Rydberg blockade on a 4×3 array, at detuning Δ = 3

12 atoms sit on a square grid of spacing 1:
  1  2  3
  4  5  6
  7  8  9
 10 11 12
A radius of 1.6 blockades 29 pairs. No such pair may be doubly excited. In units of half the Rabi frequency, H = −Σ σˣᵢ − Δk on the allowed configurations, where k counts excited atoms and Δ = 3. Bound the lowest energy E₀.

Bounds, including those on Hψ/ψ, ⟨k⟩ and the cliques' levels, are rounded outwards (lower ones down, upper ones up). Widths come from the printed bounds.

Keeping the blockade only inside the cliques {1,4}, {2,3,5,6}, {7,8,10,11}, {9,12} enlarges the space, which can only lower the energy. Each clique is then a superatom whose drive grows as √size, with lowest level −(3 + √(9 + 4×4))/2 = −4 and −(3 + √(9 + 4×2))/2 > −3.562, so E₀ ≥ −2×4 − 2×3.562 = −15.124.

Off-diagonal elements are ≤ 0, so E₀ ≥ min Hψ/ψ for any ψ > 0 (Barta). The N(k) configurations with k excitations leave at most F(k) atoms free to be excited. Take ψ = 1.26ᵏ. Then Hψ/ψ (last column) is lowest for an excited set that leaves the most free:
k | N | such a set | its free atoms | F | −k/1.26 − 3k − 1.26F ≥
0 | 1 | {} | {1…12} | 12 | −15.12
1 | 12 | {1} | {3,6…12} | 8 | −13.88
2 | 37 | {1,3} | {7…12} | 6 | −15.15
3 | 34 | {1,3,7} | {9,12} | 2 | −13.91
4 | 9 | {1,3,7,9} | {} | 0 | −15.18
So this ψ gives E₀ ≥ −15.18. From above, ψ = 2.7ᵏ weights the rows by N×7.29ᵏ ≈ 1, 87.5, 1966, 13,172, 25,419. The unrounded weights give ⟨k⟩ ≥ 3.572, so E₀ ≤ −(3 + 2/2.7)⟨k⟩ ≤ −13.36.

Now let ψ be any function of k. Barta gives E₀ ≥ −14.61 if every ratio r(k) = ψ(k+1)/ψ(k) has F(k)r(k) ≤ 14.61 − 3k − k/r(k−1). Rounding each down:
  r(0) = 14.61/12 → 1.217
  r(1) = (14.61 − 3 − 1/1.217)/8 → 1.348
  r(2) = (14.61 − 6 − 2/1.348)/6 → 1.187
  r(3) = (14.61 − 9 − 3/1.187)/2 → 1.541
and finally 14.61 − 12 − 4/1.541 ≈ 0.014 ≥ 0. This is a tridiagonal eigenproblem with squared off-diagonals (k+1)F(k) = 12, 16, 18, 8. Rayleigh's upper bound replaces F(k) by its mean (k+1)N(k+1)/N(k), giving 12, 2²×37/12 ≈ 12.3, 3²×34/37 ≈ 8.27, 4²×9/34 ≈ 4.24.

Or each excited atom brings its own factor:
atoms | neighbours | factor | true occupation ≈
1, 3, 10, 12 | 1: {2,4,5} | 1.68 | 0.65
2, 11 | 2: {1,3,4,5,6} | 0.24 | 0.001
4, 6, 7, 9 | 4: {1,2,5,7,8} | 1.68 | 0.22
5, 8 | 5: {1,2,3,4,6,7,8,9} | 0.24 | 0.001
Of the 93 configurations, none is worse than the first of these three:
  none excited, all free: −8×1.68 − 4×0.24 ≥ −14.400
  {1,3} excited, {7…12} free: −6 − 2/1.68 − 4×1.68 − 2×0.24 ≥ −14.391
  {1,3,7,9} excited, none free: −12 − 4/1.68 ≥ −14.381
So E₀ ≥ −14.400, against −15.18 with one factor.

Barta's and Rayleigh's bounds, each optimized separately, with parameters counted after symmetry and widths relative to the 1.9759 that driving provably gains below −12:
  ψ(k), from the two tridiagonal eigenvalues (4 parameters): [−14.6026, −13.3942], 61%
  a factor per excited atom (4 parameters): [−14.3830, −13.9320], 23%
  × a function of k (7 parameters): [−14.2822, −13.9334], 18%
  × a factor per free atom (10 parameters): [−14.0213, −13.9738], 2.4%
  × pair factors at distance 2 in the blockade graph (17 parameters): [−14.0064, −13.9744], 1.6%
  eigenvector (all 93 configurations): [−13.9760, −13.9759]

Eigenvectors also give E₀ ≥ −13.1122 at Δ = 2.75 and −14.8551 at 3.25. By concavity in Δ, the ground state's ⟨k⟩ lies between 4(13.9759 − 13.1122) = 3.4548 and 4(14.8551 − 13.9759) = 3.5168. So a measurement finds one of the 9 maximum independent sets with probability ≥ ⟨k⟩ − 3 ≥ 0.4548 (numerically 0.58).